Choosing moments to bound the energy of a 12-site piece of the triangular lattice in the Hubbard model

The sites, with one orbital each, lie on a triangular grid:

   1   2   3
 4   5   6   7
   8   9  10
    11  12

The 24 nearest-neighbour bonds are 1–2–3, 4–5–6–7, 8–9–10, 11–12, 1–4, 1–5, 2–5, 2–6, 3–6, 3–7, 4–8, 5–8, 5–9, 6–9, 6–10, 7–10, 8–11, 9–11, 9–12 and 10–12. The Hamiltonian is H = −t Σ hᵢⱼ + Σ εᵢnᵢ + U Σ nᵢ↑nᵢ↓, where hᵢⱼ = Σσ (c†ᵢσ cⱼσ + h.c.) hops along a bond. Here t = 1 and U = 12, so energies are in units of t. The site energy εᵢ is −2 on sites 5, 6 and 9, and 0 elsewhere.

E₀ is the lowest energy of this finite lattice model with 11 electrons. Which of 11 families of constraints raise a lower bound on it most cheaply?

Bounds are rounded outwards (lower ones down, upper ones up), and in the table of candidates, shares between 1.5% and 2% are rounded down. Unless stated otherwise, gaps and percentages come from the printed numbers.

The one-electron levels are −5.588, −2.977 (twice), −0.602, −0.400 (twice), 0.431 (twice), 1, 1.190 and 1.947 (twice), so 11 free electrons leave an open shell, with three in the two orbitals at −0.400, at a total of −25.49. With the interaction, the best determinant found, with Sᶻ = 3/2, gives E₀ ≤ −10.600, and a Lanczos vector of spin 1/2 over 731,808 determinants gives E₀ ≤ −12.279. Their difference, 1.679, serves as the correlation energy.

A ground state chosen with total Sᶻ = ½ makes the matrix ⟨A†B⟩ positive semidefinite for A, B in any list of operators, and has ⟨A†(Σnᵢ − 11)⟩ = ⟨A†(Sᶻ − ½)⟩ = 0, so the least ⟨H⟩ under these conditions is a lower bound. The first list has 1, cᵢσ, nᵢ, nᵢ↑nᵢ↓, cᵢ↑cᵢ↓, the spins Sᵢ and their adjoints. Averaging over the six permutations of the sites that preserve H leaves 176 unknown moments, and the bound is −25.152. No state has the optimal moments found. They make site 5 empty, single and double with probabilities p₀ = 0.000, p₁ = 1.000 and p₂ = 0.000, for which Cauchy–Schwarz limits √(⟨h₁₅⟩² + ⟨h₂₅⟩² + ⟨h₄₅⟩² + ⟨h₅₆⟩² + ⟨h₅₈⟩² + ⟨h₅₉⟩²) to √(8p₁)(√p₀ + √p₂) = 0.00, yet they have √(0.842² + 0.617² + 0.842² + 0.665² + 0.617² + 0.665²) = 1.75.

At site 1 the equations of motion are
  [c₁↑, H] = −c₂↑ − c₄↑ − c₅↑ + 12n₁↓c₁↑,
  [n₁↓c₁↑, H] = 12n₁↓c₁↑ − (n₁↓c₂↑ − S⁻₁c₂↓ + c†₂↓c₁↑c₁↓) − (n₁↓c₄↑ − S⁻₁c₄↓ + c†₄↓c₁↑c₁↓) − (n₁↓c₅↑ − S⁻₁c₅↓ + c†₅↓c₁↑c₁↓).
They suggest some of these 11 candidates, each taken together with adjoints, spin-rotated images and i ↔ j:
- Hubbard operators: nᵢ↓cᵢ↑ on the 12 sites
- bond hops: c†ᵢσ cⱼσ′ on the 24 bonds
- bond pairs: cᵢσ cⱼσ′ on the 24 bonds
- spin-dressed electrons: Sᶻᵢcⱼ↑ + S⁻ᵢcⱼ↓ on the 24 bonds
- charge-dressed electrons: nᵢcⱼ↑ on the 24 bonds
- pair-dressed holes: c†ⱼ↓cᵢ↑cᵢ↓ on the 24 bonds
- electron triples: cᵢ↑cᵢ↓cⱼ↑ on the 24 bonds
- spin-dressed Hubbard operators: Sᶻᵢ(nⱼ↓ − ½)cⱼ↑ + S⁻ᵢ(nⱼ↑ − ½)cⱼ↓ on the 24 bonds
- distant pairs: cᵢσ cₖσ′ on the 27 pairs i, k two bonds apart
- two-site density matrices: ρ ⪰ 0 on the 24 bonds
- three-site density matrices: ρ ⪰ 0 on the 55 connected triples

Each round tries every candidate left. The table gives the share of the remaining gap that it closes, and in brackets the moments that it adds. Of those that close at least 2% and a third of the round's largest share, the best per added moment is kept. A row ends when its family is kept, and too large means over 3500 moments. Nothing tried in round 6 reaches 2%, so we stop there. Figures for sets whose bounds aren't printed use unrounded values.

candidate | round 1 | round 2 | round 3 | round 4 | round 5 | round 6
Hubbard operators | 76% (74) | 69% (48)
bond hops | 62% (817) | 53% (801) | 3% (801) | 2% (700) | 1% (700) | 0.5% (542)
bond pairs | 43% (395) | 32% (379) | 0% (379) | 0% (336) | 0% (336) | 0.3% (898)
spin-dressed electrons | 0% (579) | 21% (553) | 49% (700)
charge-dressed electrons | 47% (542) | 30% (516) | 8% (650) | 9% (1171) | too large | too large
pair-dressed holes | 29% (517) | 4% (501) | 3% (661) | 4% (1194) | too large | too large
electron triples | 0% (483) | 1% (463) | 0% (463) | 1% (431) | <0.1% (431) | 0.1% (431)
spin-dressed Hubbard operators | 0% (628) | 6% (602) | 22% (700) | 33% (1177)
distant pairs | 1.9% (484) | 17% (484) | 1% (464) | 8% (464) | 9% (464)
two-site density matrices | 32% (26)
three-site density matrices | 65% (1639) | 49% (1613) | 14% (1581) | 14% (1309) | 15% (1080) | too large

round | added | moments | largest block | seconds for the kept set | E₀ ≥ | gap/correlation energy
1 | two-site density matrices | 202 | 20 | 0.1 | −21.064 | 523%
2 | Hubbard operators | 250 | 20 | 0.2 | −15.026 | 164%
3 | spin-dressed electrons | 950 | 38 | 1.2 | −13.685 | 84%
4 | spin-dressed Hubbard operators | 2127 | 62 | 7.8 | −13.220 | 56%
5 | distant pairs | 2591 | 62 | 11 | −13.133 | 51%

The spin-dressed electrons work together with the two-site density matrices: they raise the bound by under 0.001 in round 1, but by 1.805 in round 2. Once the Hubbard operators are in, the gain from bond hops falls from 4.680 to 0.091. Leaving one family out of the final set multiplies its gap by 1.10 (two-site density matrices), 7.1 (Hubbard operators), 2.4 (spin-dressed electrons), 1.52 (spin-dressed Hubbard operators) and 1.10 (distant pairs).

Here are some uncertified moments of the optima found, beside the symmetry-averaged trial state's. Some spin correlations are left out.

moment | round 1 | round 2 | round 5 | trial state
⟨n₁⟩ | 0.910 | 0.915 | 0.924 | 0.927
⟨n₂⟩ | 0.902 | 0.882 | 0.885 | 0.895
⟨n₅⟩ | 0.945 | 0.955 | 0.934 | 0.917
⟨n₁↑n₁↓⟩ | 0.024 | 0.020 | 0.019 | 0.018
⟨n₂↑n₂↓⟩ | 0.024 | 0.025 | 0.023 | 0.020
⟨n₅↑n₅↓⟩ | 0.026 | 0.051 | 0.045 | 0.041
⟨h₁₂⟩ | 0.880 | 0.641 | 0.527 | 0.430
⟨h₁₄⟩ | 0.910 | 0.578 | 0.495 | 0.506
⟨h₁₅⟩ | 0.671 | 0.535 | 0.435 | 0.371
⟨h₂₅⟩ | 0.781 | 0.519 | 0.451 | 0.413
⟨h₅₆⟩ | 0.749 | 0.507 | 0.458 | 0.473
⟨S₁·S₂⟩ | – | – | −0.265 | −0.241
⟨S₁·S₄⟩ | – | – | −0.313 | −0.384
⟨S₁·S₅⟩ | – | – | −0.146 | −0.048
⟨S₂·S₅⟩ | – | – | −0.134 | −0.126

The mean occupations per one-electron orbital, each rounded on its own, are:

level | round 1 | round 2 | round 5 | trial state
−5.588 | 1.990 | 1.826 | 1.660 | 1.615
−2.977 | 1.940 | 1.614 | 1.484 | 1.429
−0.602 | 1.441 | 1.134 | 1.216 | 1.242
−0.400 | 1.700 | 1.177 | 1.208 | 1.086
0.431 | 0.086 | 0.469 | 0.478 | 0.521
1.000 | 0.000 | 0.678 | 0.674 | 0.650
1.190 | 0.060 | 0.577 | 0.484 | 0.586
1.947 | 0.029 | 0.133 | 0.312 | 0.418

With the multipliers checked in interval arithmetic, the families kept give −13.133 ≤ E₀ ≤ −12.279. For other values of U, here is the bracket with the first list and Hubbard operators, and the share of it that one more family closes. Families that would need 1800 moments or more in the original model are left out.

U | −8 | −2 | 1 | 2 | 4 | 8 | 16
E₀ ≤ | −57.201 | −31.423 | −23.065 | −20.960 | −17.645 | −13.929 | −11.402
E₀ ≥ | −59.466 | −32.458 | −23.433 | −21.896 | −19.640 | −16.908 | −14.297
bond hops | 12% | 0.2% | 0% | 0% | 3% | 5% | 3%
bond pairs | 0% | 0% | 0% | 0% | 0% | 0% | 0%
spin-dressed electrons | 19% | 23% | 40% | 48% | 52% | 54% | 53%
charge-dressed electrons | 43% | 27% | 15% | 14% | 15% | 14% | 15%
pair-dressed holes | 26% | 12% | 6% | 5% | 4% | 3% | 2%
electron triples | 0% | 0% | 0% | 0% | 0% | 0% | 0%
spin-dressed Hubbard operators | 13% | 7% | 7% | 9% | 14% | 21% | 29%
distant pairs | 0% | 0% | 0% | 0% | 0% | 0% | 0%
two-site density matrices | 16% | 0.4% | 0% | 0% | 0.3% | 4% | 13%